The spin of four strongly repelling electrons on a six-dot piece of the triangular lattice

The dots, with one orbital each, lie on a triangular grid:

 1   2
   3   4   5
         6

The eight nearest-neighbour bonds are 1–2–3–4–5–6, 1–3, 2–4 and 4–6. The Hamiltonian is H = −t Σ hᵢⱼ + U Σ nᵢ↑nᵢ↓, where hᵢⱼ = Σσ (c†ᵢσ cⱼσ + h.c.) hops along a bond. Here t = 1, so energies are in units of t.

This finite Hubbard model holds four electrons, and E(S) is its lowest energy with total spin S. Which spin does the ground state have at large U, and from which U on can that be proved?

Each U that suffices for the proof is rounded up, as are bounds marked ≤. Ratios come from the printed numbers.

The one-electron levels are −2.84224, −1.50694, 0.50694, 1 (twice) and 1.84224. The fully polarized state fills the lowest four, for an energy of −2.8422 at any U. Let T be the hopping, P project on states with no doubly occupied dot, and Q = 1 − P. At U = ∞ only PTP is left.

S | multiplets in P | in Q | lowest of T | lowest of PTP
0 | 30 | 75 | −8.6984 | −4.3924
1 | 45 | 60 | −6.6845 | −3.7892
2 | 15 | 0 | −2.8422 | −2.8422

The singlet wins at U = ∞, and since that state feels no repulsion, its energy E* ≈ −4.3924 is an upper bound at every U. For another spin, let γ be the height of PTP above E*, and κ the depth of T below E*, so that Q(H − E*)Q ≥ U − κ. With B = QTP, the Schur complement shows that this spin lies above E* once U > κ + ‖B(PTP − E*)⁻¹B†‖, and more crudely once U > κ + ‖B‖²/γ. For S = 1 the crude value is about 2.2921 + 12.83/0.6032. Keeping all of QHQ gives the exact U at which the spin passes E*. Each value is rounded up and verified (0.02 s in all), and covers every larger U. S = 2 has no states in Q, and stays above E*.

S | κ | γ | ‖B‖² | U that suffices: crude | with the resolvent | with all of QHQ
1 | 2.2921 | 0.6032 | 12.83 | 23.6 | 19.4 | 13.8

So the ground state is a singlet for every U ≥ 13.8. The crude test asks for 1.71 times that, and the resolvent for 1.41 times. The singlet's own energy is lower at finite U, and an upper bound found at one U holds for all smaller U. Using it in place of E* extends the proof a step at a time.

from U | E(0) ≤ | first other spin to reach it | proved down to U
13.8 | −5.4807 | 1 | 3.46
3.46 | −7.0388 | none | 0

Together these prove S = 0 for all U ≥ 0. Uncertified values of E(S) − E*, for the spins that depend on U, are:

U | S = 0 | S = 1
0.5 | −3.987 | −2.062
1 | −3.699 | −1.853
2 | −3.205 | −1.494
5 | −2.211 | −0.774
10 | −1.404 | −0.199
20 | −0.792 | 0.162
50 | −0.339 | 0.413

Other electron numbers N < 6 go the same way.

N | E* | other S | κ | γ | ‖B‖² | U with the resolvent | with all of QHQ
2 | −4.5516 (S = 0) | 1 | −0.2024 | 0.2024 | 0.00 | 0 | 0
3 | −4.8938 (S = 1/2) | 3/2 | −1.0516 | 1.0516 | 0.00 | 0 | 0
5 | −2.6597 (S = 1/2) | 3/2 | 3.0248 | 0.2227 | 12.33 | 54.2 | 49.5
5 | the same | 5/2 | −0.8175 | 0.8175 | 0.00 | 0 | 0